12 repelling beads joined by 15 springs

Classical beads a to l move in three dimensions. Each of the springs ab, bc, bg, bl, cd, ce, cg, de, dj, dk, ef, eg, fg, fh, fi has the energy r²/2, and each of the 66 pairs of beads adds 1/r², r being their distance. Springs can cross. Enclose the lowest energy E₀.

Bounds are rounded outwards (lower ones down, upper ones up), the best c down, and energies in other dimensions up. Unless stated otherwise, gaps come from the printed bounds.

For any w > 0, 1/r² ≥ m(w) − wr²/2 with m = √(2w), and equality at w = 2/r⁴. Giving each pair a weight w leaves Σ m(w) plus a quadratic form in the positions, with the matrix Ω = L − L(w), where L is the springs' graph Laplacian and L(w) that of the weights. So Ω ⪰ 0 proves E₀ ≥ Σ m(w).

Equal weights. The degrees are 1, 4, 4, 4, 4, 4, 4, 1, 1, 1, 1, 1, and det(λ − L) = λ(λ − 1)³(λ² − 7λ + 8)(λ³ − 10λ² + 26λ − 9)². Its lowest nonzero root, 0.40739, must cover the eigenvalue 12w of L(w), so w = 0.03394 (rounded down) and E₀ ≥ 17.19.

Paths. There are 15, 21, 18, 12 pairs at graph distances D = 1, 2, 3, 4. Try w = c/D⁴. By Cauchy–Schwarz a pair's r² is at most D times the sum of r² along a shortest path, so it loads each spring there by c/D³, shared equally among such paths. The loads, divided by c, are
bc bg cd de ef fg: 1 + (7/2)/8 + 5/27 + 4/64 = 1.6852
ab bl dj dk fh fi: 1 + 3/8 + 3/27 + 4/64 = 1.5486
ce cg eg: 1 + 1/8 + 2/27 = 1.1991
Loads up to 1 keep Ω ⪰ 0, so c ≈ 0.5934. The unrounded c gives m ≈ 1.0894, 0.2724, 0.1210, 0.0681 and E₀ ≥ 25.05. Testing Ω directly allows c = 0.659, for 26.40.

Free weights. E is convex in the Gram matrix of the beads, so its minimum in 11 dimensions is easy to find, and its unrounded distances give the best w, here rounded down.
pairs | D | r | w | m | r in 3D
ab bl dj dk fh fi | 1 | 1.366 | 0.574 | 1.0714 | 1.37
bc bg cd de ef fg | 1 | 1.407 | 0.51 | 1.0100 | 1.41
ce cg eg | 1 | 1.225 | 0.888 | 1.3327 | 1.22
ac ag cj ck cl eh ei ej ek gh gi gl | 2 | 2.501 | 0.051 | 0.3194 | 2.50
al hi jk | 2 | 1.958 | 0.136 | 0.5215 | 1.95
bd bf df | 2 | 2.806 | 0.0322 | 0.2538 | 2.81
be cf dg | 2 | 2.327 | 0.0682 | 0.3693 | 2.33
ad af bh bi bj bk dh di dl fj fk fl | 3 | 3.790 | 0.00968 | 0.1391 | 3.79
ae ch ci el gj gk | 3 | 3.423 | 0.0145 | 0.1703 | 3.42
ah ai aj ak hj hk hl ij ik il jl kl | 4 | 4.666 | 0.00422 | 0.0919 | 4.46–4.87
Ω has the diagonal 0.137, 1.661, 0.903, 1.661, 0.903, 1.661, 0.903, 0.137, 0.137, 0.137, 0.137, 0.137, and exact elimination finds only the positive pivots 0.137, 0.339, 0.559, 1.31, 0.660, 1.28, 0.02, 0.0009, 0.0007, 0.0008, 0.0005. So E₀ ≥ 27.546. Weights of 14 digits (0.02 s) give 27.5656, and with the best of 150 descents in 3D,
27.5656 ≤ E₀ ≤ 27.5700.

Relative to the upper bound, the gap is 38% with equal weights, 9.1% with paths, 4.2% with the best c and 0.016% with free weights. The relaxed optimum spans 5 dimensions (numerically), with Σx² = 24.5, 24.5, 1.92, 1.92, 1.92 along its principal axes. The trial has Σx² = 24.6, 24.6, 5.72. Of the gap, from unrounded values, 0.1% is the quadratic form Ω, and the tangents lose 99.9%, led by the row of ah (99.3%). The best energies found in 1D (46.5744) and in 2D (27.7165) obey the same bound.